Ground-state phase diagram of the Ising model on the square-hexagon-dodecagon lattice

The infinite square-hexagon-dodecagon lattice has sites (1,−4), (3,−4), (4,−3), (4,−1), (−4,1), (3,1), (4,2), (−4,3), (1,3), (−3,4), (−1,4), (2,4), repeated with periods (5,5) and (−5,10), with metric R² = x² + xy + y². Each site has a spin σ = ±1, and H = Σ J σᵢσⱼ, counting each pair once, with couplings labelled by symmetry class.

class | R² | example | pairs per site
1 | 3 | (3,1) to (4,2) | 1/2
1′ | 3 | (4,−1) to (3,1) | 1/2
2 | 4 | (3,1) to (1,3) | 1/2
4 | 9 | (3,1) to (6,1) | 1

Bound the ground-state energy per site, E₀, for all real J₁, J₁′, J₂ and J₄.

With spatial averages C = ⟨σᵢσⱼ⟩, the energy per site is E = (1/2)J₁C₁ + (1/2)J₁′C₁′ + (1/2)J₂C₂ + J₄C₄. An inequality that holds in every state of a small cluster can be averaged over all the cluster's symmetry images. That makes it a linear constraint on these moments in any configuration, periodic or not. Below, a, b, c, … are the values on a cluster's sites, in order, and brackets give the classes of their pairs.

On the triangle a (4,−1), b (3,1), c (4,2) [bc in class 1; ab in 1′; ac in 4], ⟨(a−b+c)²⟩ = 3 − 2C₁ − 2C₁′ + 2C₄ ≥ 1, as the sum is odd, so L₁ = 1 − C₁ − C₁′ + C₄ ≥ 0.
On the sites of L₁, (a+b−c)² ≥ 1 gives L₂ = 1 − C₁ + C₁′ − C₄ ≥ 0.
On the equilateral triangle a (6,−2), b (3,1), c (6,1) [all pairs in class 4], (a+b+c)² ≥ 1 gives L₃ = 1 + 3C₄ ≥ 0.
On the sites of L₁, (b+c−a)² ≥ 1 gives L₄ = 1 + C₁ − C₁′ − C₄ ≥ 0.
On the sites of L₁, (a+b+c)² ≥ 1 gives L₅ = 1 + C₁ + C₁′ + C₄ ≥ 0.

These, with the obvious 1 + C₂ ≥ 0 and 1 − C₂ ≥ 0, enclose a polytope with 12 vertices. As E is linear, its least value at a vertex bounds E₀ from below.

vertex | k with Lₖ = 0 | C₁ | C₁′ | C₂ | C₄ | E
I | 1, 2, 4 | 1 | 1 | 1 | 1 | (J₁ + J₁′ + J₂ + 2J₄)/2
II | 1, 2, 4 | 1 | 1 | −1 | 1 | (J₁ + J₁′ − J₂ + 2J₄)/2
III | 1, 2, 3 | 1 | −1/3 | 1 | −1/3 | (3J₁ − J₁′ + 3J₂ − 2J₄)/6
IV | 1, 2, 3 | 1 | −1/3 | −1 | −1/3 | (3J₁ − J₁′ − 3J₂ − 2J₄)/6
V | 3, 4, 5 | −1 | 1/3 | 1 | −1/3 | (J₁′ + 3J₂ − 3J₁ − 2J₄)/6
VI | 3, 4, 5 | −1 | 1/3 | −1 | −1/3 | (J₁′ − 3J₁ − 3J₂ − 2J₄)/6
VII | 2, 4, 5 | −1 | −1 | 1 | 1 | (J₂ + 2J₄ − J₁ − J₁′)/2
VIII | 2, 4, 5 | −1 | −1 | −1 | 1 | (2J₄ − J₁ − J₁′ − J₂)/2
IX | 2, 3, 5 | 1/3 | −1 | 1 | −1/3 | (J₁ − 3J₁′ + 3J₂ − 2J₄)/6
X | 2, 3, 5 | 1/3 | −1 | −1 | −1/3 | (J₁ − 3J₁′ − 3J₂ − 2J₄)/6
XI | 1, 3, 4 | −1/3 | 1 | 1 | −1/3 | (3J₁′ + 3J₂ − J₁ − 2J₄)/6
XII | 1, 3, 4 | −1/3 | 1 | −1 | −1/3 | (3J₁′ − J₁ − 3J₂ − 2J₄)/6

Periodic structures realize these:
I: σ = +1 everywhere.
II: σ = −1 only where x − y ≡ 1 mod 3 (12-site cell).
III: σ = −1 only where x + 2y ≡ 2, 13 mod 15 (12-site cell).
IV: σ = −1 only where 2x + y ≡ 5, 8, 13 mod 15 (12-site cell).
V: σ = −1 only at (6,1), (8,1), (4,2), (2,4), (1,6), (1,8), with periods (5,5), (−5,10) (12-site cell).
VI: σ = −1 only at (4,−1), (6,1), (4,2), (1,3), (−1,4), (1,6), with periods (5,5), (−5,10) (12-site cell).
VII: σ = −1 only where x ≡ 1, 3 mod 5 (12-site cell).
VIII: σ = −1 only where 4x − y ≡ 1, 2, 13, 14 mod 15 (12-site cell).
IX: σ = −1 only at (2,−11), (2,−6), (4,−6), (3,1), (6,1), (8,1), (−11,2), (−6,2), (1,3), (−6,4), (1,6), (1,8), with periods (5,5), (15,−15) (24-site cell).
X: σ = −1 only at (2,−11), (1,−7), (4,−6), (4,−1), (−12,1), (8,1), (−6,2), (4,2), (1,3), (−3,4), (1,6), (1,11), with periods (5,5), (15,−15) (24-site cell).
XI: σ = −1 only where x − y ≡ 2, 5, 7, 23, 25, 28 mod 30 (24-site cell).
XII: σ = −1 only where x − y ≡ 2, 5, 10, 13, 22, 23 mod 30 (24-site cell).

As all 12 are realized, the bound is always exact. A realized vertex is a ground state wherever no adjacent vertex (in brackets) is lower, for example:
X: J₁ + J₁′ ≥ 0 (IV), J₁′ ≥ J₁ (VI), 2J₄ ≥ J₁ (VIII), J₂ ≥ 0 (IX).
XI: J₁ + 2J₄ ≥ 0 (I), J₁ ≥ J₁′ (III), J₁ + J₁′ ≤ 0 (V), J₂ ≤ 0 (XII).
XII: J₁ + 2J₄ ≥ 0 (II), J₁ ≥ J₁′ (IV), J₁ + J₁′ ≤ 0 (VI), J₂ ≥ 0 (XI).

The last table starts from the box in which each moment has its own range, and admits the Lₖ by cluster size. It counts the region's vertices and those that a structure realizes. The searches whose results were kept took 0.2 s.

inequalities | vertices | realized | relative volume
none | 16 | 4 | 4.05
up to 3 sites | 12 | 12 | 1.00